41 particles with the logarithmic repulsion −ln r in a periodic 2D cell

41 identical classical particles lie in a periodic cell of area 41, which is a 1 : √2 rectangle. They and their images interact by v(r) = −ln r, in a uniform neutralizing background. Enclose e₀, the least value of the energy per particle e.

Bounds, including those on the frustration, are rounded outwards (lower ones down, upper ones up). Gaps come from the printed bounds.

The edges are 5.384, 7.615, and the wave exp(2πik·x) with indices (n₁ n₂) has k² = q/57.983, where q = 2n₁² + n₂². Take Ewald's split v = s + w with s = ½E₁(πr²), and let a hat denote the Fourier transform. Then e = b + ½ Σ s(r) + ½ Σ m ŵ(k). The first sum is over a particle's partners and images, averaged over particles, and the second over k ≠ 0, with m = |Σ exp(2πik·x)|²/1681. The constant is b = [−ŝ(0) − w(0)]/2 = −0.680486. Both sums are nonnegative, so e₀ ≥ −0.6805.

A Bravais lattice fits if its reciprocal basis has integer indices with determinant ±41. The best found are:
basis | q | first three r (partners) | ½ Σ s | ½ Σ m ŵ | e, at most
(4 −5) (5 4) | 57, 66 | 0.991 (2), 1.067 (2), 1.196 (2) | 0.01005 | 0.01254 | −0.65789
(5 −2) (3 7) | 54, 67 | 0.965 (2), 1.075 (2), 1.239 (2) | 0.01086 | 0.01367 | −0.65595
(2 −7) (5 3) | 57, 59 | 0.991 (2), 1.009 (2), 1.402 (2) | 0.011182 | 0.014075 | −0.65522
(1 7) (6 1) | 51, 73 | 0.938 (2), 1.122 (2), 1.218 (2) | 0.01170 | 0.01486 | −0.65392
The best of 304 numerical descents is lower by 0.00091. A particle's nearest partners average 0.049 at 0.92, 0.1 at 0.94, 0.1 at 0.97, 4.98 at 0.99–1.11, 0.2 at 1.14 and 0.1 at 1.17, and its verified energy gives e₀ ≤ −0.65880.

Following Delsarte and Yudin, move a function g(x) = Σ g_k cos(2πk·x)/41 from the first sum to the second. Both stay nonnegative if g lies below s summed over images and g_k ≥ −ŵ(k), and the bound rises by [g₀ − g(0)]/2. Linear programs find g, and Taylor bounds on boxes prove the inequality. Gaps are relative to the 0.0217 between b and the upper bound. Unused waves have g_k = 0, so their ½ Σ m ŵ is dropped, which is listed for the best trial on the same scale. The relaxed (dual) optimum can give an unused wave an impossible m ≤ −0.002, and the first with k² < 5.5 is named.
q up to | waves | lower bound | gap | dropped | violated | seconds
19 | 46 | −0.6787 | 92% | 55% | m(3 2) = −0.51 | 0.2
38 | 88 | −0.6734 | 67% | 54% | m(4 3) = −0.46 | 0.2
64 | 138 | −0.6718 | 60% | 33% | m(3 8) = −0.065 | 0.3
129 | 286 | −0.66066 | 8.6% | under 0.1% | m(5 9) = −0.098 | 0.3
194 | 428 | −0.66041 | 7.4% | under 0.1% | m(1 14) = −0.0032 | 1.2
292 | 650 | −0.66041 | 7.4% | under 0.1% | m(2 17) = −0.0086 | 1.9
So −0.66041 ≤ e₀ ≤ −0.65880.

Some waves of the best certificate, with m averaged over those related by symmetry (uncertified; 0 means zero within the solvers' tolerance):
indices | number | q | k | ŵ | ŵ + g_k | m, relaxed | m, trial
(0 1) | 2 | 1 | 0.131 | 8.74 | 8.75 | 0 | 4×10⁻⁹
(1 0) | 2 | 2 | 0.186 | 4.14 | 4.14 | 0 | 6×10⁻⁷
(1 1) | 4 | 3 | 0.227 | 2.61 | 2.61 | 0 | 1×10⁻⁶
(3 2) | 4 | 22 | 0.616 | 0.127 | 0.112 | 0 | 0.00056
(1 7) | 4 | 51 | 0.938 | 0.0114 | 0.00332 | 0 | 0.00075
(5 1) | 4 | 51 | 0.938 | 0.0114 | 0.0020 | 0 | 8×10⁻⁵
(3 6) | 4 | 54 | 0.965 | 0.00916 | 0.0016 | 0 | 0.027
(5 2) | 4 | 54 | 0.965 | 0.00916 | 0.0011 | 0 | 0.0001
(2 7) | 4 | 57 | 0.991 | 0.00738 | 0.00084 | 0 | 0.024
(4 5) | 4 | 57 | 0.991 | 0.00738 | 0.00084 | 0 | 0.025
(5 3) | 4 | 59 | 1.009 | 0.00640 | 0.00028 | 0 | 0.00094
(0 8) | 2 | 64 | 1.051 | 0.00450 | 0 | 0.49 | 0.64
(1 8) | 4 | 66 | 1.067 | 0.00391 | 0 | 0.0050 | 0.024
(5 4) | 4 | 66 | 1.067 | 0.00391 | 0 | 0.50 | 0.82
(3 7) | 4 | 67 | 1.075 | 0.00365 | 0 | 0.48 | 0.0081
(4 6) | 4 | 68 | 1.083 | 0.00341 | 0 | 0.0081 | 0.013
(2 8) | 4 | 72 | 1.114 | 0.00259 | 0 | 0.0070 | 0.0044
(6 0) | 2 | 72 | 1.114 | 0.00259 | 0 | 0.48 | 0.00039
(6 1) | 4 | 73 | 1.122 | 0.00242 | 0 | 0.0070 | 0.00032
(5 5) | 4 | 75 | 1.137 | 0.00211 | 0 | 0.00088 | 0.022
(6 2) | 4 | 76 | 1.145 | 0.00198 | 0 | 0.00045 | 0.0002
Over all waves, and from unrounded values, the trial's ½ Σ (ŵ + g_k) m is 58% of the gap, with 8% from (3 2), and its pairs' s − g is the rest.

The infinite triangular crystal has e = −0.660559. This cell provably frustrates it, by between 0.00014 and 0.0018 per particle.